Choosing operators to bound the splitting between two spin states: one C=N bond and two lone pairs of the molecule NC(N)N=CF with its C2–N4–C5–F dihedral at 30°

The molecule C₂H₆FN₃ (SMILES NC(N)N=CF, with its heavy atoms numbered from the left), turned about its N4–C5 bond so that the dihedral C2–N4–C5–F is 30° (from 0°). Bond lengths in Å: N4–C5 1.23. We keep 8 electrons in 6 atom-centred combinations of RHF/6-31G orbitals, and freeze the other 40. They are 1 = sp(N4→C5), 2 = sp(C5→N4), 3 = p(F), 4 = p(N4), 5 = p(C5), 6 = sp(N4).

Let a_p and b_p remove an up and a down electron from orbital p, and E_pq = a_p†a_q + b_p†b_q. Then H = Σ h_pq E_pq + ½ Σ (pq|rs) (E_pq E_rs − δ_qr E_ps) is defined by these rounded integrals, with h_pq = h_qp and (pq|rs) = (qp|rs) = (rs|pq). Any others are set to zero. That can drop small repulsion integrals, apart from their mean field, which we add to h. With that and the rounding, this H is only a model of the active space. Energies are in millihartree.
h11 = −4246, h22 = −3566, h33 = −3072, h44 = −3712, h55 = −3163, h66 = −3672, h12 = −757, h13 = −1, h14 = −4, h15 = −7, h16 = −153, h23 = 12, h24 = 19, h25 = 3, h26 = 22, h34 = 1, h35 = −97, h36 = −2, h45 = 109, h46 = −6, h56 = 7
(11|11) = 1020, (11|22) = 599, (11|33) = 253, (11|44) = 744, (11|55) = 437, (11|66) = 653, (22|22) = 823, (22|33) = 334, (22|44) = 449, (22|55) = 633, (22|66) = 415, (33|33) = 919, (33|44) = 221, (33|55) = 345, (33|66) = 208, (44|44) = 738, (44|55) = 359, (44|66) = 631, (55|55) = 633, (55|66) = 331, (66|66) = 728
(12|12) = 17, (14|14) = 87, (16|16) = 51, (25|25) = 81, (26|26) = 20, (45|45) = 6, (46|46) = 67
(11|12) = 16, (11|16) = 27, (11|26) = −9, (11|34) = −7, (11|35) = −6, (11|45) = 11, (11|46) = −8, (22|12) = 35, (22|16) = 11, (22|24) = −9, (22|26) = −60, (22|35) = −8, (33|26) = −27, (33|34) = −8, (33|35) = −12, (33|45) = 7, (44|14) = 8, (44|16) = 19, (44|26) = 14, (44|34) = −6, (44|45) = 16, (44|46) = 6, (55|12) = 10, (55|16) = 11, (55|24) = −7, (55|26) = −41, (55|45) = 9, (66|12) = −10, (66|14) = −7, (66|16) = 33, (66|26) = 32, (66|45) = 16
(12|26) = −7, (12|45) = −6, (14|24) = 7, (14|25) = −25, (14|46) = 39, (24|25) = −10, (24|46) = 8, (25|46) = −10, (25|56) = −12

Let E₁ be the lowest energy of this finite-basis H for 8 electrons with total spin 0 (sector 1), and E₂ that for 8 electrons with total spin 1 (sector 2), in the same orbitals. To bound E₂ − E₁ we need both energies from both sides. ⟨H⟩ is linear in the moments γ_pq = ⟨E_pq⟩ and Γ(pq|rs) = ⟨E_pq E_rs⟩ − δ_qr γ_ps, the spin-free one- and two-electron reduced density matrices (RDMs). As H is real, we can take the state to be real, with γ_pq = γ_qp and Γ(pq|rs) = Γ(rs|pq) = Γ(qp|sr). Minimizing ⟨H⟩ over all values of the moments that meet a chosen set of necessary conditions is a semidefinite program, and gives a lower bound (the variational 2-RDM method, or bootstrap).

Our operators are the excitations E_pq, the triplet excitations M_pq = √6 b_p†a_q, the singlet pairs S_pq = b_q a_p + b_p a_q, the triplet pairs T_pq = √6 a_q a_p, the hole pairs S† and T†, and c_p = √2 a_p and c†. The square roots only clear fractions. Averaging a state over all directions of its spin leaves γ and Γ unchanged, so we always do so, for trial states too. Then γ and Γ determine the averages of our operators' products. Normal ordering gives
⟨E_pq†E_rs⟩ = δ_pr γ_qs + Γ(qp|rs)
⟨S_pq†S_rs⟩ = Γ(pr|qs) + Γ(ps|qr)
⟨T_pq†T_rs⟩ = Γ(pr|qs) − Γ(ps|qr)
For holes, add 2δ_pq w_rs + 2δ_rs w_pq − δ_ps w_rq − δ_rq w_ps to each Γ(pq|rs), where w = δ − γ.

The N-representability conditions that we impose are:
- Sum rules, two for the number of electrons and one for the total spin: in sector 1, Σ γ_pp = 8, Σ_r Γ(pq|rr) = 7γ_pq and Σ_r Γ(pr|rq) = −2γ_pq, and in sector 2, Σ γ_pp = 8, Σ_r Γ(pq|rr) = 7γ_pq and Σ Γ(pq|qp) = −20.
- Box bounds: 0 ≤ γ_pp ≤ 2, 0 ≤ Γ(pp|qq) ≤ 4, and any other γ is within ±1 and Γ within ±2.
- ⟨A†A⟩ ≥ 0 for each single operator A above.
- The square O†O has ⟨O†O⟩ ≥ 0 for every real combination O of the operators in a chosen basis, so that their moment matrix ⟨A†B⟩ is positive semidefinite. It has a block for each type of operator, and the constant 1 counts as type E. Complete blocks give the P (S, T), Q (S†, T†) and G (E, M) conditions.

This H is small enough to diagonalize, so we do that first. To make a trial state for each sector, we take the main kets of its exact lowest state, and optimize and round their amplitudes. Each trial state, which we don't normalize, gives an upper bound. In its kets, pq creates the singlet pair a_p†b_q† + a_q†b_p†, pp creates a_p†b_p†, and a lone p creates a_p†.
ψ₁ = 100|12 33 45 66⟩ + 99|11 33 45 66⟩ − 81|12 33 44 66⟩ − 78|22 33 44 66⟩ + 75|22 33 45 66⟩ − 68|11 33 44 66⟩ − 67|11 33 55 66⟩ − 53|12 33 55 66⟩ − 33|22 33 55 66⟩ − 23|11 34 55 66⟩ − 22|12 34 55 66⟩ − 20|12 35 44 66⟩ − 18|22 35 44 66⟩ − 17|11 35 44 66⟩ − 17|22 34 55 66⟩ + 7|14 25 33 66⟩ + 4|11 22 33 66⟩ + 4|11 33 44 55⟩ + 4|33 44 55 66⟩ + 3|12 33 44 55⟩ + 3|16 22 33 55⟩ + 2|11 22 33 44⟩ − 2|11 22 33 45⟩ + 2|11 26 33 44⟩ − 2|11 26 33 55⟩ − 2|11 44 55 66⟩ − 2|12 44 55 66⟩ − 2|16 22 33 45⟩ − 2|22 44 55 66⟩ − |11 23 45 66⟩ − |11 25 33 66⟩ + |13 22 45 66⟩
Its energy is U₁ ≈ −17957.467, and its correlation energy, counted from the determinant of its most occupied natural orbitals, is 58. The orbitals hold 1.10, 0.90, 1.94, 1.14, 0.92 and 2.00 electrons.

ψ₂ = 100|11 33 66 4 5⟩ + 97|12 33 66 4 5⟩ + 76|22 33 66 4 5⟩ + 28|11 55 66 3 4⟩ + 26|12 55 66 3 4⟩ + 20|11 33 44 5 6⟩ + 20|22 55 66 3 4⟩ + 19|12 33 44 5 6⟩ + 14|22 33 44 5 6⟩ + 13|11 33 55 4 6⟩ + 11|12 33 55 4 6⟩ + 7|22 33 55 4 6⟩ + 7|33 45 66 1 2⟩ + 5|12 44 66 3 5⟩ + 5|22 44 66 3 5⟩ − 4|11 44 55 3 6⟩ + 4|11 44 66 3 5⟩ − 4|12 44 55 3 6⟩ − 4|33 44 66 1 2⟩ + 4|33 44 66 1 5⟩ + 4|33 44 66 2 5⟩ + 4|33 55 66 1 4⟩ − 3|11 22 33 4 5⟩ − 3|11 33 66 2 5⟩ − 3|22 44 55 3 6⟩ + 3|33 55 66 2 4⟩ − 2|11 25 33 4 6⟩ + 2|11 33 46 2 5⟩ − 2|14 22 33 5 6⟩ + 2|15 22 33 4 6⟩ + 2|22 33 66 1 5⟩ − 2|33 55 66 1 2⟩
Its energy is U₂ ≈ −17710.747, and its correlation energy, counted from the determinant of its most occupied natural orbitals, is 13.5. The orbitals hold 1.13, 0.87, 1.93, 1.04, 1.08 and 1.95 electrons. We also solve each sector with complete blocks beforehand, and use those bounds and the exact energies to decide when to stop.

Each sector's gap is its U minus its lower bound, a gain is a rise of that bound, and the window on E₂ − E₁ is the sum of the two gaps. We use one basis for both sectors. We start with the operators that come nearest to annihilating ψ₁:
Block E: E31, E32, E34, E35, E36, E61, E62, E63, E64, E65
Block M: M31, M32, M33, M34, M35, M36, M61, M62, M63, M64, M65, M66
Block S: S55
Block S†: S13†, S16†, S23†, S26†, S33†, S34†, S35†, S36†, S46†, S56†, S66†
Block T: T12, T45
Block T†: all but T14†, T15†, T24† and T25†
Block c†: c3†, c6†
The bounds are then −21561 and −21697.

At each step we look for single operators or groups of up to three that would rule out either sector's minimizer, and shortlist them by cheap estimates that use the trial states. We try each candidate by solving both sectors again, and keep the one that narrows the window most per operator. Those that we show or work through are picked afterwards: the winner, the best for each sector alone, and a sample that favours the better ones. We give each with the lowest eigenvalue that its block would have at each sector's minimizer. It can gain only where that is negative. Choices are made before rounding, and ties or very near ties are broken arbitrarily. Gains, losses and computed bounds follow from the rounded gaps, so a very small gain or loss shows as zero. Moments, matrix entries, weights and other diagnostics are each rounded from unrounded values, so they can disagree in the last digits, or show as zero when small. Numbers are computed in floating point unless they are called proved. Proved bounds are rounded outwards, and their differences come from the printed numbers. By the minimizer we mean the optimal moments, taken near their analytic centre if they aren't unique.

The dual solution is a certificate: it writes ⟨H⟩ as the bound plus nonnegative terms, such as weighted squares. A term's slack is its value in ψ, so the slacks add up to the gap and show where the bound, or ψ, falls short. In a tight certificate, an operator's square can therefore have a large weight only if the operator nearly annihilates ψ. A certificate's split into squares isn't unique, so squares that we quote in different places can come from different splits.

Step 1. The gaps are 3604 and 3986. We try 23 candidates, and show 9.
Sector 1. Terms with most slack, taking at most one from each block: 102(2 − Γ(22|26)) has 203; 88(2 − Γ(26|55)) has 174; 87(2 + Γ(14|14)) has 173.
The minimizer in sector 2 has Γ(44|46) = −2 (0.18 in ψ₂; coefficient 12 in ⟨H⟩, counting every term with this moment), γ46 = 1 (0.18 in ψ₂; coefficient −12 in ⟨H⟩), γ44 = 1.01, γ66 = 1.99, Γ(44|44) = 0.02, Γ(44|66) = 2.00 and Γ(46|64) = −1.00. For O = S44† + S46†,
⟨O†O⟩ = [4 − 4γ44 + 2Γ(44|44)] + [2 − γ44 − γ66 + Γ(44|66) + Γ(46|64)] + 2[2Γ(44|46) − 2γ46] = 0.00 + 0.00 − 12.00 = −12.00, against less than 0.1 in ψ₂.
add | eigenvalue in sector 1 | in sector 2 | gain in sector 1 | in sector 2
E24, E41, E52 | −5.8 | −5.7 | 390 | 374
E25, E52 | −4.0 | −4.5 | 205 | 257
E33 | −3.7 | −4.0 | 281 | 355
M16 | −6.0 | −6.0 | 126 | 135
M44 | −10 | −10 | 203 | 142
M46 | −6.0 | −6.0 | 143 | 146
S22, S26 | −7.7 | −7.7 | 410 | 441
S11† | −5.7 | −7.2 | 134 | 150
S44† | −9.4 | −9.4 | 370 | 370
We keep S44†, which puts a singlet pair into p(N4).

Step 2. The gaps are 3234 and 3616. We try 24 candidates, and show 9.
Sector 2. Slack in each block or other part of the certificate, leaving out any that rounds to zero: box bounds 3044, single operators 515, E 6, M 30, S† 3, T† 18.
Sector 2. Terms with most slack: 307(1 + γ45) has 296; 120(2 − Γ(22|26)) has 239.
Sector 2. The off-diagonal moments that lower the minimizer's energy most, relative to ψ₂, are γ16 = 1 (0.00 in ψ₂; coefficient −306 in ⟨H⟩), Γ(22|26) = 2 (0.01 in ψ₂; coefficient −120 in ⟨H⟩), γ45 = −1 (−0.03 in ψ₂; coefficient 218 in ⟨H⟩) and Γ(14|14) = −2 (0.00 in ψ₂; coefficient 87 in ⟨H⟩).
The minimizer in sector 1 has Γ(25|25) = −2 (−0.01 in ψ₁; coefficient 81 in ⟨H⟩), Γ(25|65) = 2 (0.00 in ψ₁; coefficient −24 in ⟨H⟩), Γ(22|26) = 2 (0.01 in ψ₁; coefficient −120 in ⟨H⟩), Γ(22|22) = 0, Γ(22|66) = 2, Γ(26|62) = −1 and Γ(55|55) = 0. For O = S22 + S55 − 0.9 S26,
⟨O†O⟩ = 2Γ(22|22) + 2Γ(55|55) + 0.81[Γ(22|66) + Γ(26|62)] + 4Γ(25|25) − 3.6Γ(22|26) − 3.6Γ(25|65) = 0.00 + 0.00 + 0.81 − 8.00 − 7.20 − 7.20 = −21.59, against 1.9 in ψ₁.
add | eigenvalue 1 | eigenvalue 2 | gain 1 | gain 2
E11 | −3.6 | −4.4 | 107 | 156
E16 | −1.8 | −1.8 | 96 | 94
E25, E52 | −4.0 | −4.5 | 205 | 257
E33 | −3.4 | −3.7 | 280 | 354
E66 | −3.4 | −3.7 | 280 | 354
M44 | −6.4 | −6.1 | 181 | 121
S22, S26 | −7.7 | −7.7 | 410 | 441
S11† | −7.0 | −8.3 | 308 | 324
S14† | −6.7 | −6.4 | 110 | 126
We keep E33, which counts the electrons in p(F). To see why E35 and E33 go together, note that E35|12 55 66 3 4⟩ = 0.5 E33|12 33 66 4 5⟩. These kets have amplitudes 26 and 97 in ψ₂, so they cancel in E35 − 0.13 E33. Its square averages to 0.0026 in ψ₂, against 0.066 for E35 alone. The new certificate in sector 2 has E33 in the square of E35 + 0.33 E62 + 0.21 E61 − 0.2 E33 + …, with weight 268, and its cross terms with E33 supply −109 of the coefficient −194 of γ35 in ⟨H⟩.

Step 3. The gaps are 2954 and 3262. We try 22 candidates, and show 5.
The minimizer in sector 1 has Γ(22|26) = 2 (0.01 in ψ₁; coefficient −120 in ⟨H⟩), Γ(16|22) = 2 (−0.01 in ψ₁; coefficient 22 in ⟨H⟩), γ11 = 1.03, γ12 = 1, γ22 = 1.03, Γ(16|61) = −0.99, Γ(16|62) = −1.00, Γ(22|22) = 0.05 and Γ(26|62) = −1.01. For O = E22 − 0.9 E62 − 0.8 E61,
⟨O†O⟩ = [γ22 + Γ(22|22)] + 0.81[γ22 + Γ(26|62)] + 0.64[γ11 + Γ(16|61)] − 1.8Γ(22|26) − 1.6Γ(16|22) + 1.44[γ12 + Γ(16|62)] = 1.08 + 0.02 + 0.03 − 3.60 − 3.20 + 0.00 = −5.67, against 1.3 in ψ₁.
add | eigenvalue 1 | eigenvalue 2 | gain 1 | gain 2
E22 | −3.5 | −3.4 | 288 | 234
M15, M42 | −12 | −11 | 158 | 142
M22 | −8.3 | −7.4 | 272 | 223
S22, S26 | −7.6 | −7.6 | 393 | 394
S11† | −7.1 | −7.2 | 333 | 332
We keep S11†, which puts a singlet pair into sp(N4→C5).

Step 4. The gaps are 2621 and 2930. We try 23 candidates, and show 6.
Sector 1. Terms with most slack: 102(2 − Γ(22|26)) has 203; 87(2 − Γ(26|55)) has 173.
The minimizer in sector 2 has Γ(26|44) = −2 (0.02 in ψ₂; coefficient 28 in ⟨H⟩) and Γ(16|44) = −2 (0.00 in ψ₂; coefficient 38 in ⟨H⟩). For A = E44, B = E62 and C = E61,
⟨A†A⟩ = γ44 + Γ(44|44) = 1.01
⟨A†B⟩ = Γ(26|44) = −2, ⟨B†B⟩ = γ22 + Γ(26|62) = 0.01
⟨A†C⟩ = Γ(16|44) = −2, ⟨B†C⟩ = γ12 + Γ(16|62) = 0.02, ⟨C†C⟩ = γ11 + Γ(16|61) = 0.12
So O = A + 0.9B + 0.8C has ⟨O†O⟩ = −5.7, against 1.2 in ψ₂.
add | eigenvalue 1 | eigenvalue 2 | gain 1 | gain 2
E24 | −1.9 | −1.9 | 62 | 31
E44 | −2.9 | −2.9 | 252 | 249
M22 | −7.9 | −7.1 | 233 | 209
M52 | −8.7 | −7.9 | 102 | 90
S22† | −8.0 | −7.9 | 282 | 251
S25† | −5.2 | −4.2 | 125 | 91
We keep S22†, which puts a singlet pair into sp(C5→N4). The new certificate in sector 1 has S22† in the square of S22† − 0.4 S26† + 0.08 S66† + 0.07 S11† + …, with weight 63, and its cross terms with S22† supply −102 of the coefficient −120 of Γ(22|26) in ⟨H⟩.

Step 5. The gaps are 2339 and 2679. We try 22 candidates, and show 7.
The minimizer in sector 2 has Γ(35|55) = −1.89 (0.25 in ψ₂; coefficient 0 in ⟨H⟩), γ33 = 1.97, γ35 = 0.22, γ55 = 1.04, Γ(33|55) = 2.03, Γ(35|53) = −0.99 and Γ(55|55) = 0.08. For O = S35† + S55†,
⟨O†O⟩ = [2 − γ33 − γ55 + Γ(33|55) + Γ(35|53)] + [4 − 4γ55 + 2Γ(55|55)] + 2[2Γ(35|55) − 2γ35] = 0.03 + 0.00 − 8.44 = −8.41, against less than 0.01 in ψ₂.
add | eigenvalue 1 | eigenvalue 2 | gain 1 | gain 2
E25, E52 | −4.6 | −4.9 | 235 | 266
M24 | −5.7 | −5.4 | 73 | 87
M25 | −3.5 | −4.9 | 136 | 134
S22 | −3.9 | −3.9 | 159 | 159
S22, S26 | −6.0 | −6.2 | 220 | 246
S12† | −7.4 | −8.1 | 193 | 230
S55† | −8.1 | −8.1 | 245 | 245
We keep S55†, which puts a singlet pair into p(C5).

Step 6. The gaps are 2094 and 2434. We try 21 candidates, and show 5.
Sector 1. Slack by part: box bounds 1467, single operators 341, E 31, M 3, S† 251, T† 1.
Sector 1. Off the diagonal, the energy is lowered most by Γ(12|22) = −2 (0.44 in ψ₁; coefficient 70 in ⟨H⟩), Γ(26|55) = 2 (0.02 in ψ₁; coefficient −82 in ⟨H⟩) and Γ(14|46) = −2 (0.00 in ψ₁; coefficient 78 in ⟨H⟩).
Sector 2. Slack by part: box bounds 1832, single operators 382, E 51, M 7, S† 149, T† 13.
Sector 2. Off the diagonal, the energy is lowered most by γ45 = −1 (−0.03 in ψ₂; coefficient 218 in ⟨H⟩), Γ(12|22) = −2 (0.42 in ψ₂; coefficient 70 in ⟨H⟩) and Γ(26|55) = 2 (0.02 in ψ₂; coefficient −82 in ⟨H⟩).
The minimizer in sector 2 has Γ(12|22) = −2 (0.42 in ψ₂; coefficient 70 in ⟨H⟩), γ11 = 1.38, γ12 = 1, γ22 = 0.96, Γ(11|22) = 1.27, Γ(12|21) = −0.93 and Γ(22|22) = 0. For O = S12† + S22†,
⟨O†O⟩ = [2 − γ11 − γ22 + Γ(11|22) + Γ(12|21)] + [4 − 4γ22 + 2Γ(22|22)] + 2[2Γ(12|22) − 2γ12] = 0.00 + 0.16 − 12.00 = −11.84, against less than 0.1 in ψ₂.
add | eigenvalue 1 | eigenvalue 2 | gain 1 | gain 2
E14, E25 | −4.0 | −4.3 | 256 | 295
E14, E25, E52 | −5.4 | −5.5 | 381 | 419
E24 | −1.8 | −1.8 | 60 | 30
M44 | −8.5 | −8.5 | 223 | 144
S12† | −7.4 | −8.1 | 194 | 230
We keep S12†, which puts a singlet pair into sp(N4→C5) and sp(C5→N4). The operator S12† + 0.9 S22† puts an electron into the bonding combination of sp(N4→C5) and sp(C5→N4), φ1 + 0.9φ2 (where φ_p is orbital p), which already holds 1.99 electrons. So its square averages to only 0.007 in ψ₂, against 1.1 for S12† alone. The new certificate in sector 2 has S12† in the square of S22† + 0.96 S12† − 0.92 S16† − 0.6 S26† + …, with weight 13, and its cross terms with S12† supply 50 of the coefficient 70 of Γ(12|22) in ⟨H⟩.

Step 7. The gaps are 1900 and 2204. We try 22 candidates, and show 10.
The minimizer in sector 2 has Γ(25|56) = 2 (0.01 in ψ₂; coefficient −24 in ⟨H⟩), γ55 = 1.07, Γ(25|52) = 0.00 and Γ(56|65) = −0.92. For O = E65 − 0.8 E25,
⟨O†O⟩ = [γ55 + Γ(56|65)] + 0.64[γ55 + Γ(25|52)] − 1.6Γ(25|56) = 0.15 + 0.68 − 3.20 = −2.37, against 0.36 in ψ₂.
add | eigenvalue 1 | eigenvalue 2 | gain 1 | gain 2
E11 | −2.5 | −2.4 | 64 | 70
E14 | −1.9 | −1.9 | 145 | 144
E14, E24, E52 | −5.9 | −5.9 | 401 | 348
E24 | −1.8 | −1.8 | 64 | 29
E25 | −2.1 | −2.5 | 50 | 75
E44 | −3.0 | −3.0 | 245 | 260
M42 | −6.7 | −6.9 | 38 | 37
M52 | −6.0 | −5.6 | 31 | 26
M55 | −5.4 | −5.9 | 93 | 72
S24† | −6.9 | −7.1 | 191 | 100
We keep E44, which counts the electrons in p(N4). Note that E44|12 33 66 4 5⟩ = 0.5 E33|12 33 66 4 5⟩. So this ket of ψ₂ is annihilated by E44 − 0.5 E33. Its square averages to 0.060 in ψ₂, against 1.1 for E44 alone. The new certificate in sector 2 has E44 in the square of E44 + 0.74 E62 − 0.74 E33 + 0.11 E61 + …, with weight 74, and its cross terms with E44 supply 16 of the coefficient 38 of Γ(16|44) in ⟨H⟩.

Step 8. The gaps are 1655 and 1944. We try 20 candidates, and show 8.
Sector 1. Terms with most slack: 78(2 + Γ(14|46)) has 156; the square of S11† + 0.83 S55† + 0.81 S22† + 0.34 S44† + … with weight 40 has 139; the square of T14† with weight 112 has 125.
Sector 2. Terms with most slack: 353(1 + γ45) has 341; 78(2 + Γ(14|46)) has 155; the square of S11† + 0.59 S22† + 0.25 S55† + 0.16 S44† + … with weight 61 has 127.
The minimizer in sector 1 has Γ(14|44) = −2 (0.00 in ψ₁; coefficient 16 in ⟨H⟩), γ14 = 1.00 (0.00 in ψ₁; coefficient −8 in ⟨H⟩), γ11 = 1.09, γ44 = 1.15, Γ(11|44) = 0.48, Γ(14|41) = −0.24 and Γ(44|44) = 0.31. For O = S14† + S44†,
⟨O†O⟩ = [2 − γ11 − γ44 + Γ(11|44) + Γ(14|41)] + [4 − 4γ44 + 2Γ(44|44)] + 2[2Γ(14|44) − 2γ14] = 0.00 + 0.02 − 12.00 = −11.98, against 0.7 in ψ₁.
add | eigenvalue 1 | eigenvalue 2 | gain 1 | gain 2
E12 | −0.83 | −1.8 | 27 | 45
E22 | −2.5 | −2.6 | 34 | 59
E42 | −2.7 | −2.7 | 53 | 54
E45 | −1.8 | −2.4 | 29 | 37
M44 | −4.1 | −3.6 | 138 | 81
M52 | −5.4 | −5.5 | 34 | 30
S14† | −7.4 | −7.3 | 188 | 191
S45† | −6.5 | −7.0 | 158 | 176
We keep S14†, which puts a singlet pair into sp(N4→C5) and p(N4).

Step 9. The gaps are 1467 and 1753. We try 26 candidates, and show 8.
The minimizer in sector 1 has Γ(24|25) = 2 (0.00 in ψ₁; coefficient −20 in ⟨H⟩) and Γ(24|65) = 2 (0.00 in ψ₁; coefficient 0 in ⟨H⟩). For A = S45†, B = S22† and C = S26†,
⟨A†A⟩ = 2 − γ44 − γ55 + Γ(44|55) + Γ(45|54) = 1.27
⟨A†B⟩ = 2Γ(24|25) = 4, ⟨B†B⟩ = 4 − 4γ22 + 2Γ(22|22) = 0.08
⟨A†C⟩ = Γ(24|65) + Γ(25|64) = 4, ⟨B†C⟩ = −2γ26 + 2Γ(22|26) = −0.01, ⟨C†C⟩ = 2 − γ22 − γ66 + Γ(22|66) + Γ(26|62) = 0.62
So O = A − 0.8B − 0.7C has ⟨O†O⟩ = −10, against 1.9 in ψ₁.
add | eigenvalue 1 | eigenvalue 2 | gain 1 | gain 2
E14, E24, E52 | −5.1 | −5.2 | 288 | 246
E41 | −3.3 | −3.2 | 75 | 74
M12, M44, M45 | −10 | −9.5 | 228 | 152
M12, M45 | −8.1 | −7.6 | 128 | 98
M44 | −3.3 | −2.6 | 76 | 29
S24† | −6.3 | −6.3 | 133 | 78
S45† | −6.4 | −7.0 | 159 | 175
T25† | −4.7 | −4.4 | 70 | 58
We keep S45†, which puts a singlet pair into p(N4) and p(C5).

Step 10. The gaps are 1308 and 1578. We try 23 candidates, and show 6.
The minimizer in sector 1 has Γ(24|55) = 2 (0.00 in ψ₁; coefficient −14 in ⟨H⟩), Γ(25|54) = −2 (0.00 in ψ₁; coefficient 0 in ⟨H⟩), Γ(22|55) = 0.10, Γ(25|52) = −0.05, Γ(44|55) = 2.03 and Γ(45|54) = −1.03. For O = T25 − 0.7 T45,
⟨O†O⟩ = [Γ(22|55) − Γ(25|52)] + 0.49[Γ(44|55) − Γ(45|54)] − 1.4[Γ(24|55) − Γ(25|54)] = 0.15 + 1.50 − 5.60 = −3.95, against 1.3 in ψ₁.
add | eigenvalue 1 | eigenvalue 2 | gain 1 | gain 2
E12, E21, E45 | −5.2 | −5.2 | 255 | 462
E12, E45 | −3.9 | −3.8 | 160 | 229
E22 | −3.3 | −3.3 | 71 | 72
E42 | −2.4 | −1.6 | 57 | 24
M12, M22, M45 | −11 | −10 | 400 | 313
T25 | −3.8 | −1.7 | 4 | 0
We keep E12, E21 and E45. Note that E21|11 33 66 4 5⟩ = 0.5 E33|12 33 66 4 5⟩. These kets have amplitudes 100 and 97 in ψ₂, so they cancel in E21 − 0.52 E33. Its square averages to 0.72 in ψ₂, against 1.7 for E21 alone. The new certificate in sector 2 has E21 in the square of E33 − 0.99 E12 − 0.99 E21 + 0.04 E45 + …, with weight 153, and its cross terms with E21 supply all of the coefficient −12 of Γ(12|45) in ⟨H⟩.

Step 11. The gaps are 1053 and 1116. We try 25 candidates, and show 10.
Sector 1. Terms with most slack: the square of T25† with weight 71 has 123; the square of S11† + 0.77 S55† + 0.4 S22† + 0.32 S44† + … with weight 37 has 116.
The minimizer in sector 2 has Γ(11|34) = 2 (−0.04 in ψ₂; coefficient −14 in ⟨H⟩), Γ(11|46) = 2 (0.21 in ψ₂; coefficient −16 in ⟨H⟩), γ11 = 1, γ44 = 1.54, Γ(11|11) = 0.03, Γ(34|43) = −1.49, Γ(34|46) = 0.00 and Γ(46|64) = −1.07. For O = E11 − 0.9 E34 − 0.7 E64,
⟨O†O⟩ = [γ11 + Γ(11|11)] + 0.81[γ44 + Γ(34|43)] + 0.49[γ44 + Γ(46|64)] − 1.8Γ(11|34) − 1.4Γ(11|46) + 1.26Γ(34|46) = 1.03 + 0.04 + 0.23 − 3.60 − 2.80 + 0.00 = −5.10, against 1.5 in ψ₂.
add | eigenvalue 1 | eigenvalue 2 | gain 1 | gain 2
E11 | −3.4 | −3.5 | 198 | 117
E22 | −3.5 | −3.6 | 171 | 125
E24 | −2.5 | −2.5 | 107 | 48
E25 | −3.4 | −3.1 | 112 | 88
E41 | −3.4 | −3.7 | 80 | 85
M41, M51 | −6.3 | −5.7 | 88 | 54
M45 | −3.9 | −3.8 | 44 | 39
S45 | −1.0 | −1.0 | 36 | 37
S24† | −6.4 | −7.0 | 169 | 123
T24† | −5.3 | −4.6 | 146 | 48
We keep E11, which counts the electrons in sp(N4→C5). The operator E11 − 1.1 E12 takes an electron from the antibonding combination of sp(N4→C5) and sp(C5→N4), φ1 − 1.1φ2, which holds only 0.014 electrons. So its square averages to only 0.041 in ψ₁, against 1.7 for E11 alone. The new certificate in sector 1 has E11 in the square of E11 − 0.81 E33 + 0.76 E44 − 0.48 E12 + 0.09 E45 + …, with weight 118, and its cross terms with E11 supply all of the coefficient 22 of Γ(11|45) in ⟨H⟩.

Step 12. The gaps are 855 and 999. We try 23 candidates, and show 8.
The minimizer in sector 1 has Γ(24|55) = 2 (0.00 in ψ₁; coefficient −14 in ⟨H⟩) and Γ(25|54) = −1.98 (0.00 in ψ₁; coefficient 0 in ⟨H⟩). For A = T25† and B = T45†,
⟨A†A⟩ = 6 − 3γ22 − 3γ55 + Γ(22|55) − Γ(25|52) = 0.19
⟨A†B⟩ = −3γ24 + Γ(24|55) − Γ(25|54) = 3.99, ⟨B†B⟩ = 6 − 3γ44 − 3γ55 + Γ(44|55) − Γ(45|54) = 0.01
So O = A − B has ⟨O†O⟩ = −7.8, against 1.7 in ψ₁.
add | eigenvalue 1 | eigenvalue 2 | gain 1 | gain 2
E22 | −0.72 | −0.85 | 113 | 139
E25 | −3.5 | −3.2 | 111 | 87
E66 | −0.80 | −1.1 | 63 | 93
S24, S46 | −1.5 | −1.4 | 58 | 22
S24† | −6.5 | −6.5 | 175 | 124
T14 | −3.1 | −2.8 | 19 | 19
T14† | −4.4 | −4.6 | 21 | 21
T25† | −4.5 | −3.1 | 77 | 17
We keep S24†, which puts a singlet pair into sp(C5→N4) and p(N4).

Step 13. The gaps are 680 and 875. We try 24 candidates, and show 8.
The minimizer in sector 2 has Γ(12|45) = −0.80 (−0.03 in ψ₂; coefficient −12 in ⟨H⟩) and Γ(12|22) = 0.69 (0.42 in ψ₂; coefficient 70 in ⟨H⟩). For A = E22, B = E21 and C = E45,
⟨A†A⟩ = γ22 + Γ(22|22) = 0.93
⟨A†B⟩ = γ12 + Γ(12|22) = 1.69, ⟨B†B⟩ = γ11 + Γ(12|21) = 1.93
⟨A†C⟩ = Γ(22|45) = −0.07, ⟨B†C⟩ = Γ(12|45) = −0.80, ⟨C†C⟩ = γ55 + Γ(45|54) = 0.78
So O = A − 0.9B − 0.5C has ⟨O†O⟩ = −1.0, against 0.05 in ψ₂.
add | eigenvalue 1 | eigenvalue 2 | gain 1 | gain 2
1 | −0.078 | −0.018 | 37 | 7
E22 | −0.71 | −0.85 | 108 | 140
E24 | −2.0 | −2.2 | 36 | 33
E42 | −2.8 | −3.0 | 44 | 45
E55 | −0.84 | −1.0 | 122 | 102
S15† | −3.3 | −1.6 | 60 | 51
S25† | −4.5 | −4.1 | 57 | 103
T16, T26 | −0.82 | −1.1 | 55 | 75
We keep E22, which counts the electrons in sp(C5→N4). The operator E22 − 0.9 E21 takes an electron from the antibonding combination of sp(C5→N4) and sp(N4→C5), φ2 − 0.9φ1, which holds only 0.011 electrons. So its square averages to only 0.025 in ψ₂, against 1.2 for E22 alone. The new certificate in sector 2 has E22 in the square of E22 − 0.72 E11 + 0.66 E12 − 0.59 E21 + …, with weight 172, and its cross terms with E22 supply 23 of the coefficient 70 of Γ(12|22) in ⟨H⟩.

Step 14. The gaps are 572 and 735. We try 25 candidates, and show 6.
Sector 1. Terms with most slack: the square of S55† + 0.26 S11† + 0.25 S44† + 0.2 S35† + … with weight 55 has 97; the square of S25† with weight 164 has 87; 50(2 − Γ(14|52)) has 77.
Sector 1. Off the diagonal, the energy is lowered most by Γ(14|52) = 2 (0.46 in ψ₁; coefficient −50 in ⟨H⟩), γ24 = −1 (0.00 in ψ₁; coefficient 38 in ⟨H⟩), Γ(14|25) = 0.69 (−0.01 in ψ₁; coefficient −50 in ⟨H⟩) and Γ(24|52) = 2 (0.41 in ψ₁; coefficient −20 in ⟨H⟩).
Sector 2. Off the diagonal, the energy is lowered most by γ45 = −0.72 (−0.03 in ψ₂; coefficient 218 in ⟨H⟩), Γ(14|52) = 2 (0.03 in ψ₂; coefficient −50 in ⟨H⟩) and Γ(25|56) = 2 (0.01 in ψ₂; coefficient −24 in ⟨H⟩).
The minimizer in sector 1 has Γ(11|55) = 1.69 (1.06 in ψ₁). For A = E11, B = E55 and C = E12,
⟨A†A⟩ = γ11 + Γ(11|11) = 1.78
⟨A†B⟩ = Γ(11|55) = 1.69, ⟨B†B⟩ = γ55 + Γ(55|55) = 1.50
⟨A†C⟩ = γ12 + Γ(11|12) = 1.56, ⟨B†C⟩ = Γ(12|55) = 0.79, ⟨C†C⟩ = γ22 + Γ(12|21) = 1.61
So O = A − 0.7B − 0.5C has ⟨O†O⟩ = −0.46, against 0.21 in ψ₁.
add | eigenvalue 1 | eigenvalue 2 | gain 1 | gain 2
E55 | −0.79 | −0.68 | 130 | 64
M15 | −0.41 | −0.17 | 14 | 2
M45 | −0.61 | −0.0015 | 23 | 0
M55 | −0.24 | −3.1 | 9 | 52
S25† | −4.4 | −3.8 | 53 | 94
c4†, c5† | −0.27 | −0.060 | 90 | 9
We keep E55, which counts the electrons in p(C5). Note that E55|12 33 45 66⟩ = 0.5 E33|12 33 45 66⟩. So this ket of ψ₁ is annihilated by E55 − 0.5 E33. Its square averages to 0.40 in ψ₁, against 1.2 for E55 alone. The new certificate in sector 1 has E55 in the square of E22 + 0.9 E55 − 0.82 E44 − 0.48 E33 + …, with weight 68.

Step 15. The gaps are 442 and 671. We try 24 candidates, and show 7.
Sector 1. Slack by part: box bounds 217, single operators 38, E 51, S† 134, T† 2.
The minimizer in sector 2 has Γ(24|52) = 2 (0.02 in ψ₂; coefficient −20 in ⟨H⟩) and γ45 = −0.88 (−0.03 in ψ₂; coefficient 218 in ⟨H⟩). For A = S24† and B = S25†,
⟨A†A⟩ = 2 − γ22 − γ44 + Γ(22|44) + Γ(24|42) = 0.00
⟨A†B⟩ = −γ45 + Γ(22|45) + Γ(24|52) = 2.24, ⟨B†B⟩ = 2 − γ22 − γ55 + Γ(22|55) + Γ(25|52) = 0.00
So O = A − B has ⟨O†O⟩ = −4.5, against 1.0 in ψ₂.
add | eigenvalue 1 | eigenvalue 2 | gain 1 | gain 2
E14 | −2.1 | −1.9 | 30 | 26
E15, E41, E42 | −5.0 | −5.4 | 222 | 210
E41 | −2.4 | −2.5 | 35 | 38
E54 | −1.0 | −0.62 | 66 | 40
S15† | −3.2 | −1.5 | 45 | 47
S25† | −4.3 | −3.8 | 55 | 91
T14 | −2.4 | −2.2 | 20 | 20
We keep S25†, which puts a singlet pair into sp(C5→N4) and p(C5).

With 17 operators added, the gaps are 387 and 580. We stop here to keep the program small. Complete blocks would leave 2.539 and 5.94. This is what each of the earlier choices is now worth:
operators | loss in sector 1 if removed | in sector 2
S44† | 596 | 659
E33 | 50 | 48
S11† | 251 | 257
S22† | 247 | 267
S55† | 196 | 215
S12† | 109 | 114
E44 | 75 | 56
S14† | 228 | 227
S45† | 195 | 240
E12, E21, E45 | 353 | 469
E11 | 142 | 101
S24† | 158 | 171
E22 | 106 | 92
E55 | 132 | 61

The sum-of-squares certificate for the conditions that we chose, rounded to rational numbers and verified in exact arithmetic, proves E₁ ≥ −18345. These are some of its main squares:
weight | operator | slack
171 | S35† + 0.24 S45† + 0.11 S34† − 0.06 S44† + … | 0.4
145 | E11 − 0.63 E22 + 0.51 E21 − 0.46 E12 + … | 25
99 | E33 − 0.69 E12 − 0.42 E22 − 0.41 E21 + … | 12
90 | E62 + 0.28 E44 + 0.27 E35 − 0.25 E55 + … | 1

The sum-of-squares certificate for the conditions that we chose, rounded to rational numbers and verified in exact arithmetic, proves E₂ ≥ −18291. These are some of its main squares:
weight | operator | slack
177 | E11 − 0.66 E22 + 0.63 E21 − 0.58 E12 + … | 8
151 | E33 − 0.65 E12 − 0.44 E21 − 0.38 E55 + … | 34
102 | T23† + 0.69 T13† − 0.19 T36† + 0.18 T46† + … | 2
69 | T34† − 0.42 T45† + 0.15 T16† − 0.07 T26† + … | 3

With the trial states, we have proved −18345 ≤ E₁ ≤ −17957 and −18291 ≤ E₂ ≤ −17710, and so −334 ≤ E₂ − E₁ ≤ 635. That doesn't decide which is lower. This holds for this rounded H, and is not a bound for the real molecule. Our earlier diagonalization gave E₂ − E₁ ≈ 247.